The best order of 5 unequal parallel dipoles in a linear harmonic trap

5 classical particles move on the x axis: 2 of kind A (moment q = 1, trap energy 0.5x² − 0.5x), 2 of kind B (moment q = 2, trap energy x² + 0.2x) and 1 of kind C (moment q = 3, trap energy 1.5x² − 0.6x). A pair at distance r adds qq′/r³. Find the order in the ground state, and enclose its energy E₀.

Bounds, including the cost of other orders, are rounded outwards (lower ones down, upper ones up), and the closest rival's energy down and its slack up. Percentages come from the printed bounds.

In a fixed order each pair energy is convex in x′ − x, so it lies above its tangent at trial positions, a constant force 3qq′/r⁴. The particles then decouple. With G the net force on one from the others and the linear term, minimizing kx²/2 − Gx, where k = q, gives E ≥ E_trial − Σ (kx − G)²/(2k) for that whole order. Take BBCAA at −2.09, −0.74, 0.65, 1.92, 3. For each later particle, a row gives the distance, the pair energy and the force on that particle.
B₁ | 1.35, 1.62577, 3.613 | 2.74, 0.29168, 0.319 | 4.01, 0.03102, 0.023 | 5.09, 0.01517, 0.009
B₂ | 1.39, 2.23412, 4.822 | 2.66, 0.10626, 0.12 | 3.74, 0.03823, 0.031
C₃ | 1.27, 1.46457, 3.46 | 2.35, 0.23116, 0.295
A₄ | 1.08, 0.79383, 2.205
particle | G | kx | slack
B₁ | −4.164 | −4.18 | 6.4×10⁻⁵
B₂ | −1.56 | −1.48 | 0.0016
C₃ | 1.986 | 1.95 | 0.00022
A₄ | 1.898 | 1.92 | 0.00024
A₅ | 3.04 | 3 | 0.00080
The rows' pair energies sum to 1.96364 + 2.37861 + 1.69573 + 0.79383, and the trap adds 8.47665. The minimum for BBCAA is therefore in [15.3055, 15.3085].

trial for BBCAA | lower | upper | gap/E₀
equal spacing 1.3 from −2.1, matched to the equilibrium | 12.9 | 15.6 | 18%
equilibrium rounded to 0.1 | 13.4 | 15.5 | 14%
equilibrium rounded to 0.01 | 15.3055 | 15.3085 | 0.020%
equilibrium rounded to 0.001 | 15.308204 | 15.308242 | 0.00025%

The closest rival, BCBAA, taken at −2, −0.51, 0.84, 1.99, 3.06, has the unbalanced forces −0.069, 0.077, 0.046, −0.094, 0.04, so it can't go below its energy less its slack, 16.352 − 0.008 = 16.344. Certifying all 30 orders at their equilibria, in interval arithmetic, took 0.07 s. The table has the lowest 14 and the highest two.
rank | order | spacings | E, at least
1 | BBCAA | 1.35, 1.39, 1.27, 1.08 | 15.308238
2 | BCBAA | 1.50, 1.35, 1.15, 1.07 | 16.35
3 | BBACA | 1.33, 1.07, 1.16, 1.42 | 16.56
4 | BABCA | 1.14, 1.05, 1.37, 1.43 | 17.23
5 | ABBCA | 1.21, 1.25, 1.38, 1.44 | 17.23
6 | BCABA | 1.49, 1.15, 1.05, 1.28 | 17.68
7 | BACBA | 1.15, 1.17, 1.36, 1.29 | 17.73
8 | ABCBA | 1.22, 1.39, 1.37, 1.30 | 17.83
9 | CBBAA | 1.36, 1.22, 1.14, 1.07 | 18.18
10 | BBAAC | 1.32, 1.05, 0.88, 1.15 | 18.90
11 | ACBBA | 1.35, 1.32, 1.24, 1.29 | 19.12
12 | ABBAC | 1.20, 1.23, 1.06, 1.18 | 19.33
13 | BABAC | 1.13, 1.04, 1.05, 1.17 | 19.38
14 | BACAB | 1.15, 1.17, 1.16, 1.09 | 19.57
29 | CABAB | 1.16, 1.01, 1.04, 1.08 | 22.24
30 | CAABB | 1.15, 0.85, 0.98, 1.26 | 23.44
The first equilibrium's energy is at most 15.308239. So 15.308238 ≤ E₀ ≤ 15.308239, and the ground state is BBCAA. Any other order costs at least 1.0 more, about 6.5% of E₀.